Bose–Hubbard model on the square lattice with diagonals at fixed chemical potential: moment bootstrap

Each site of the infinite square lattice with diagonals (both diagonals of every square are bonds) holds any number of bosons, n = b†b. A site has 4 side bonds and 4 diagonal bonds.
H = −Σ_side (b_i†b_j + h.c.) − Σ_diagonal (b_i†b_j + h.c.) + 4 Σ n_i(n_i − 1) − 4 Σ n_i.
Bound e, the lowest energy per site over all particle numbers.

Bounds and proved ranges are rounded outwards (lower ends down, upper ends up). Gaps come from the rounded bounds.

For a first lower bound, dropping (b_i − b_j)†(b_i − b_j) ≥ 0 from every bond leaves 4n(n − 1) − 12n on each site. For n = 0, 1, 2, … this convex function starts 0, −12, −16, −12, 0, so e ≥ −16.

Trial states give the upper bounds −11.228 from a mean-field product with ⟨n⟩ = 1.76 and |⟨b⟩| = 1.27; −11.265 from a product of clusters of 4 sites.

The bootstrap works with the moments of a large periodic lattice's ground state, which stays a ground state when averaged over the space group, complex conjugation and the global phase. Let 1 be a neighbour of site 0 across a side bond and 2 be a neighbour across a diagonal bond, and average over the choices. Then
e = −4⟨n⟩ + 4⟨b†²b²⟩ − 4⟨b₀†b₁⟩ − 4⟨b₀†b₂⟩.
Minimizing this under constraints that the ground state obeys gives a lower bound. For any operators O, the matrix ⟨O†O′⟩ is positive (positivity), and ⟨[H, O]⟩ = 0 (stationarity). As no O can lower the energy, the matrix G(O, O′) = ½⟨O†[H, O′] + O′†[H, O]⟩ is positive too (stability). For example,
G(b, b) = 4⟨n⟩ − 8⟨b†²b²⟩ + 4⟨b₀†b₁⟩ + 4⟨b₀†b₂⟩
G(b†, b†) = −4 + 12⟨n⟩ + 8⟨b†²b²⟩ − 4⟨b₀†b₁⟩ − 4⟨b₀†b₂⟩
G(n, n) = 4⟨b₀†b₁⟩ + 4⟨b₀†b₂⟩
G(b², b²) = −16⟨b†³b³⟩ + 8⟨b₀†²b₀b₁⟩ + 8⟨b₀†²b₀b₂⟩
G(b†b², b†b²) = −4⟨b†²b²⟩ − 20⟨b†³b³⟩ − 8⟨b†⁴b⁴⟩ + 8⟨b₀†²b₀b₁⟩ + 8⟨b₀†²b₀b₂⟩ + 4⟨b₀†³b₀²b₁⟩ + 4⟨b₀†³b₀²b₂⟩
G(b†², b†²) = 96⟨n⟩ + 96⟨b†²b²⟩ + 16⟨b†³b³⟩ − 16⟨b₀†b₁⟩ − 16⟨b₀†b₂⟩ − 8⟨b₀†²b₀b₁⟩ − 8⟨b₀†²b₀b₂⟩
G(b, b†b²) = −4⟨b†²b²⟩ − 8⟨b†³b³⟩ + 4⟨b₀†²b₀b₁⟩ + 4⟨b₀†²b₀b₂⟩

The first rung is positivity for the operators 1, b₀², b₀³, and b, b† and n on site 0 and its 8 neighbours. Later rungs add stationarity and stability, which grow with the moments in use, and these groups of operators with their adjoints (not counting any that the first rung has):
hops (16 operators): b_i†b_j, n_j on bonds at site 0
far (32 operators): b within two steps
cubics (82 operators): b_i, n_i b_i, n_i b_j, b_i†b_j² on the hops' bonds
pairs (33 operators): b_i², b_i b_j there
quartics (49 operators): b_i†²b_i², b_i†²b_i b_j, n_i n_j there
integers: ⟨O†(n₀ − m)(n₀ − m − 1)O′⟩ is positive, for m = 0…3 and O of degree 2 or less
Each dual certificate is checked in interval arithmetic. Its residual is controlled by a priori bounds ⟨b†ᵏbᵏ⟩ ≤ 2.5, 3.8, 4.9, 7.8, … for k = 1, 2, …, which follow from G(bᵏ, bᵏ) ≥ 0.

Each row keeps the earlier constraints. Where there was a choice, the first column shows the gap that each candidate would leave, and the best was taken. Gaps to −11.265 are relative to the size of the best trial state's hopping energy, which is 12.8.
gap if added | added | moments | largest matrix | e ≥ | gap | seconds (other candidates excluded)
– | first rung | 13 | 10 | −16.001 | 37% | 0.03
– | stationarity and stability | 22 | 10 | −16.001 | 37% | 0.02
hops 5.8%, far 37%, cubics 7.8%, pairs 37%, quartics 26%, integers 37% | hops | 165 | 26 | −12.008 | 5.8% | 0.1
far 5.8%, cubics 3.7%, pairs 4.0%, quartics 3.1%, integers 5.8% | quartics | 446 | 75 | −11.659 | 3.1% | 0.6
far 3.1%, cubics 2.7%, pairs 3.1%, integers 3.0% | cubics | 1184 | 75 | −11.615 | 2.7% | 6
far 2.0%, pairs 2.7%, integers 2.7% | far | 1524 | 75 | −11.527 | 2.0% | 11
pairs 2.0%, integers 2.0% | pairs | 1524 | 75 | −11.526 | 2.0% | 13
– | integers | 1524 | 75 | −11.526 | 2.0% | 17
The last rung has 128 stationarity equations. Its gap is 4.2% without stability, 3.7%* without quartics, 3.0% without cubics, 3.0% without hops, 2.7% without far, 2.1% without stationarity and still 2.0% without pairs or without integers. An asterisk means that the solver stalled short of the optimum, and the entry is the best that was certified with those constraints or some of them.

Some optimal moments of the first and last rungs follow. They are uncertified, and quantities at an optimum use their unrounded values. Extremizing a moment on the last rung, with the energy held below the best trial state's, proves a range for it. A dash marks a first-rung moment that isn't in e, or a range that wasn't calculated.
moment | first rung | last rung | proved range
⟨n⟩ | 2.00 | 1.78 | 1.71 to 1.84
⟨b†²b²⟩ | 2.00 | 2.17 | 1.97 to 2.32
⟨b₀†b₁⟩ | 2.00 | 1.63 | 1.52 to 1.68
⟨b₀†b₂⟩ | 2.000 | 1.631 | –
⟨n₀n₁⟩ | – | 3.102 | –
⟨b†³b³⟩ | – | 1.709 | –
At the last optimum, G(b, b†b²)² ≤ G(b, b) G(b†b², b†b²) reads 3.05² ≤ 2.85 × 7.45. The density is strictly between 1 and 2, which excludes a Mott insulator of integer filling. In all, −11.526 ≤ e ≤ −11.265. Fitted to the last rung's moments, the operator A ≈ b₀ + 0.45n₀b₀ − 0.21 Σ_side b_j − 0.17 Σ_diagonal b_j + 0.0096n₀ Σ_side b_j + 0.019n₀ Σ_diagonal b_j − 0.048 Σ_side n_j b_j − 0.011 Σ_diagonal n_j b_j has ⟨A†A⟩ = 0.00083 before rounding, against 1.8 for its first term alone, so its square is a nearly tight constraint.

With stationarity, stability, hops, quartics and cubics added, at other chemical potentials:
coefficient of Σ n | e ≥ | trial state's e | ⟨n⟩
0 | −5.52 | −5.24 | 1.12 to 1.33
−2 | −8.31 | −7.99 | 1.39 to 1.59
−6 | −15.46 | −15.08 | 1.93 to 2.12
−8 | −19.81 | −19.40 | 2.19 to 2.38